Slowest relaxation of a stirred mixture of 3 species

N particles react by
A + B ⇌ A + C, k = 1 forward, 3 back
A + B ⇌ B + C, k = 1 forward, 3 back
B + C ⇌ 2C, k = 2 forward, 6 back
at rates k·nn′/N, or k·n(n − 1)/N for like reactants. Bound the master equation's least nonzero decay rate Δ, over all compositions, as N → ∞.

All bounds are rounded outwards (lower ones down, upper ones up). The percentage width comes from the printed bounds.

Write dp/dt = −Hp/N. Detailed balance holds at A:B:C = 3:3:1, so H is similar to a sum of positive terms hᵢⱼ, one for each pair of particles. Two particles: H = [[2,−3,−3,0], [−1,3,0,0], [−1,0,5,−12], [0,0,−2,12]] on AB,AC,BC,CC; and H = 0 on any other pair. So a pair term has norm at most 14.573.

Upper bounds. The fractions obey a′ = −ab + 3bc, b′ = −ab + 3ac − 2bc + 6c², c′ = 2ab − 3ac − bc − 6c². Near an equilibrium, linear observables are eigenfunctions up to an error of order 1/√N, so each nonzero eigenvalue x of the linearized dynamics is at least Δ. Among the species present, its matrix is minus the Jacobian. For absent species it is instead minus the rate matrix of one such particle in that background, which counts as lost when a reaction leaves two of them. For example, by composition A:B:C,
1:0:0 has [[0,0,0], [0,2,−3], [0,−1,3]], x(x² − 5x + 3) = 0, so Δ ≤ (5 − √13)/2 ≤ 0.6973.
0:1:0 has [[2,0,−3], [0,0,0], [−1,0,5]], x(x² − 7x + 7) = 0, so Δ ≤ (7 − √21)/2 ≤ 1.209.
3:3:1 has [[3,0,−9], [0,5,−15], [−3,−5,24]]/7, x(7x² − 32x + 15) = 0, so Δ ≤ (16 − √151)/7 ≤ 0.5303.

Lower bounds. H² sums products of pair terms that coincide (≥ 0), share one particle (T) or are disjoint (R ≥ 0). If T + tR ≥ κH for n particles and some fixed t, averaging over the n-subsets of N particles gives T + tR(n − 3)/(N − 3) ≥ κH(N − 2)/(n − 2). For large N the left side is at most H², so Δ ≥ κ/(n − 2). For n = 3, κ is the least generalized eigenvalue away from the zero mode. On the class of connected states on which H acts:
AAB,AAC,ABB,ABC,ACC,BBC,BCC,CCC: H = [[4,−6,0,−3,0,0,0,0], [−2,6,0,0,0,0,0,0], [0,0,4,−3,0,−6,0,0], [−2,0,−2,10,−18,0,−6,0], [0,0,0,−3,18,0,0,0], [0,0,−2,0,0,10,−12,0], [0,0,0,−1,0,−4,22,−36], [0,0,0,0,0,0,−4,36]], T = [[14,−30,6,−21,18,0,18,0], [−10,24,0,3,0,0,0,0], [6,0,14,−27,54,−42,54,0], [−14,6,−18,98,−270,30,−150,108], [2,0,6,−45,186,0,12,0], [0,0,−14,15,0,56,−180,432], [2,0,6,−25,12,−60,410,−1476], [0,0,0,2,0,16,−164,936]], κ = −2.791
That proves nothing.

Lower bounds on Δ as n grows. Knabe's version uses only the n-particle gap ε and the pair term's norm, and the other columns are κ/(n − 2):
n | largest matrix | gap ε of H ≥ | Knabe (ε − 14.573)/(n − 2) | t = 0 | t = 1 | t = 100 | seconds
3 | 8 | 1.53 | none | fails (≈ −2.8) | fails (≈ −2.8) | fails (≈ −2.8) | 0.01
4 | 13 | 1.63 | none | fails (≈ −1.6) | fails (≈ −1.6) | fails (≈ −1.3) | 0.01
5 | 19 | 1.85 | none | fails (≈ −1.2) | fails (≈ −1.1) | fails (≈ −0.60) | 0.01
7 | 34 | 2.475 | none | fails (≈ −0.73) | fails (≈ −0.57) | 0.110 | 0.02
10 | 64 | 3.74 | none | fails (≈ −0.43) | fails (≈ −0.20) | 0.450 | 0.02
15 | 134 | 6.41 | none | fails (≈ −0.19) | 0.0789 | 0.513 | 0.09
25 | 349 | 11.89 | none | fails (≈ −0.041) | 0.269 | 0.5220 | 0.8

So 0.5220 ≤ Δ ≤ 0.5303, a width of 1.6% of the upper bound. A worst state (uncertified) at n = 25, t = 100 has mean composition 43:43:14%, against 43:43:14% for the best equilibrium above.